Both bounds from the moments of r₁₂: masses 3/2 and 1 with the repulsion e^(−r/4)/(6r)

In the 3D continuum, two particles around a fixed centre have, in scaled units,
H = p₁²/3 + p₂²/2 − 1/r₁ − 1/r₂ + V, with V = e^(−r₁₂/4)/(6r₁₂).
Bound the lowest energy E.

Final and intermediate bounds are rounded outwards (lower ones down, upper ones up), with their terms rounded in the safe direction and Δ down. Gaps come from the printed bounds.

1. The bare state. Without V the ground state is φ = exp(−3r₁/2 − r₂), at −5/4, and the next level is 3/8 higher. That alone gives E ≥ −1.25. Convolving the two clouds gives u = r₁₂ the density −(20.736u − 12.96u²)e^(−2u) + (20.736u + 8.64u²)e^(−3u), so
⟨u⟩ = 1.852, ⟨u²⟩ = 13/3, ⟨u³⟩ = 27491/2250, ⟨u⁴⟩ = 725/18;
⟨ue^(u/4)⟩ ≈ 3.4533053, ⟨u²e^(u/4)⟩ ≈ 9.1790949, ⟨u³e^(u/4)⟩ ≈ 29.385212, ⟨u⁴e^(u/4)⟩ ≈ 109.99131, ⟨u⁵e^(u/4)⟩ ≈ 471.40125;
⟨e^(−u/4)/u⟩ = 11456/21125, ⟨e^(−u/4)⟩ ≈ 0.64610449, ⟨ue^(−u/4)⟩ ≈ 1.0659468, ⟨u²e^(−u/4)⟩ ≈ 2.2264497, ⟨u³e^(−u/4)⟩ ≈ 5.6085547.

2. Lower bounds. For any f(u), write ⟨f⟩φ as fφ plus a part orthogonal to φ. A state's overlap with the first is limited by its ⟨V⟩, and with the second by its excitation energy, through Cauchy–Schwarz. So E ≥ −5/4 + Δ whenever 0 < Δ < 3/8 and ⟨f⟩²/Δ ≥ ⟨f²/V⟩ + Var f/(3/8 − Δ).
f = 1 is Bazley's choice: ⟨1/V⟩ ≤ 20.720 allows Δ = 0.04826, so E ≥ −1.20174.
f = 1 − 0.22u: f² = 1 − 0.44u + 0.0484u², ⟨f⟩ ≥ 0.59256, ⟨f²/V⟩ ≤ 5.0205 and Var f ≤ 0.04373. As 0.59256²/0.06800 ≥ 5.0205 + 0.04373/(3/8 − 0.06800), E ≥ −1.182.
f = 1 − 0.4u + 0.04u²: f² = 1 − 0.8u + 0.24u² − 0.032u³ + 0.0016u⁴, ⟨f⟩ ≥ 0.43253, ⟨f²/V⟩ ≤ 2.3821 and Var f ≤ 0.04478. As 0.43253²/0.07392 ≥ 2.3821 + 0.04478/(3/8 − 0.07392), E ≥ −1.17608.

3. Upper bounds. The trial state g(u)φ lies ⟨(5/6)g′² + Vg²⟩/⟨g²⟩ above −5/4.
g = 1: E ≤ −5/4 + 0.090383 ≤ −1.15961.
g = 1 + 0.08u: g² = 1 + 0.16u + 0.0064u² and g′² = 0.0064, so E ≤ −5/4 + (0.005334 + 0.10875)/1.3240 ≤ −1.16383.
A quadratic term would gain less than 0.0002 (uncertified).

Result: −1.17608 ≤ E ≤ −1.16383. Relative to the trial energy's rise above step 1, 0.08617, the gaps are 44.0% (constant f), 21.1% (linear f) and 14.2% (quadratic f).

Second case. Two particles around a fixed centre have, in scaled units,
H = p₁²/3 + p₂²/2 − 1/r₁ − 1/r₂ + V, with V = e^(−r₁₂/4)/(10r₁₂).

1. The bare state. Without V the ground state is φ = exp(−3r₁/2 − r₂), at −5/4, and the next level is 3/8 higher. That alone gives E ≥ −1.25. Convolving the two clouds gives u = r₁₂ the density −(20.736u − 12.96u²)e^(−2u) + (20.736u + 8.64u²)e^(−3u), so
⟨u⟩ = 1.852, ⟨u²⟩ = 13/3, ⟨u³⟩ = 27491/2250, ⟨u⁴⟩ = 725/18;
⟨ue^(u/4)⟩ ≈ 3.453305, ⟨u²e^(u/4)⟩ ≈ 9.179095, ⟨u³e^(u/4)⟩ ≈ 29.38521, ⟨u⁴e^(u/4)⟩ ≈ 109.9913, ⟨u⁵e^(u/4)⟩ ≈ 471.4012;
⟨e^(−u/4)/u⟩ = 11456/21125, ⟨e^(−u/4)⟩ ≈ 0.6461045, ⟨ue^(−u/4)⟩ ≈ 1.065947, ⟨u²e^(−u/4)⟩ ≈ 2.226450, ⟨u³e^(−u/4)⟩ ≈ 5.608555.

2. Lower bounds. Now E ≥ −5/4 + Δ whenever 0 < Δ < 3/8 and ⟨f⟩²/Δ ≥ ⟨f²/V⟩ + Var f/(3/8 − Δ).
f = 1 is Bazley's choice: ⟨1/V⟩ ≤ 34.534 allows Δ = 0.02895, so E ≥ −1.22105.
f = 1 − 0.22u: f² = 1 − 0.44u + 0.0484u², ⟨f⟩ ≥ 0.59256, ⟨f²/V⟩ ≤ 8.3675 and Var f ≤ 0.04373. As 0.59256²/0.04131 ≥ 8.3675 + 0.04373/(3/8 − 0.04131), E ≥ −1.20869.
f = 1 − 0.42u + 0.045u²: f² = 1 − 0.84u + 0.2664u² − 0.0378u³ + 0.002025u⁴, ⟨f⟩ ≥ 0.41716, ⟨f²/V⟩ ≤ 3.6801 and Var f ≤ 0.04442. As 0.41716²/0.04561 ≥ 3.6801 + 0.04442/(3/8 − 0.04561), E ≥ −1.20439.

3. Upper bounds. The trial state g(u)φ lies ⟨(5/6)g′² + Vg²⟩/⟨g²⟩ above −5/4.
g = 1: E ≤ −5/4 + 0.054230 = −1.19577.
g = 1 + 0.05u: g² = 1 + 0.1u + 0.0025u² and g′² = 0.0025, so E ≤ −5/4 + (0.002084 + 0.060958)/1.1960 ≤ −1.19728.
A quadratic term would gain less than 0.00009 (uncertified).

Result: −1.20439 ≤ E ≤ −1.19728. Relative to the trial energy's rise above step 1, 0.05272, the gaps are 45.1% (constant f), 21.6% (linear f) and 13.5% (quadratic f).

Third case. Two particles around a fixed centre have, in scaled units,
H = p₁²/3 + p₂²/2 − 1/r₁ − 1/r₂ + V, with V = e^(−r₁₂/4)/(20r₁₂).

1. The bare state. As in the last case.

2. Lower bounds. Now E ≥ −5/4 + Δ whenever 0 < Δ < 3/8 and ⟨f⟩²/Δ ≥ ⟨f²/V⟩ + Var f/(3/8 − Δ).
f = 1 is Bazley's choice: ⟨1/V⟩ ≤ 69.067 allows Δ = 0.01447, so E ≥ −1.23553.
f = 1 − 0.22u: f² = 1 − 0.44u + 0.0484u², ⟨f⟩ ≥ 0.59256, ⟨f²/V⟩ ≤ 16.735 and Var f ≤ 0.04373. As 0.59256²/0.02082 ≥ 16.735 + 0.04373/(3/8 − 0.02082), E ≥ −1.22918.
f = 1 − 0.43u + 0.046u²: f² = 1 − 0.86u + 0.2769u² − 0.03956u³ + 0.002116u⁴, ⟨f⟩ ≥ 0.40297, ⟨f²/V⟩ ≤ 6.8456 and Var f ≤ 0.04667. As 0.40297²/0.02327 ≥ 6.8456 + 0.04667/(3/8 − 0.02327), E ≥ −1.22673.

3. Upper bounds. The trial state g(u)φ lies ⟨(5/6)g′² + Vg²⟩/⟨g²⟩ above −5/4.
g = 1: E ≤ −5/4 + 0.027115 ≤ −1.22288.
g = 1 + 0.02u: g² = 1 + 0.04u + 0.0004u² and g′² = 0.0004, so E ≤ −5/4 + (0.0003334 + 0.028429)/1.0758 ≤ −1.22326.
A quadratic term would gain less than 0.00005 (uncertified).

Result: −1.22673 ≤ E ≤ −1.22326. Relative to the trial energy's rise above step 1, 0.02674, the gaps are 45.9% (constant f), 22.1% (linear f) and 13.0% (quadratic f).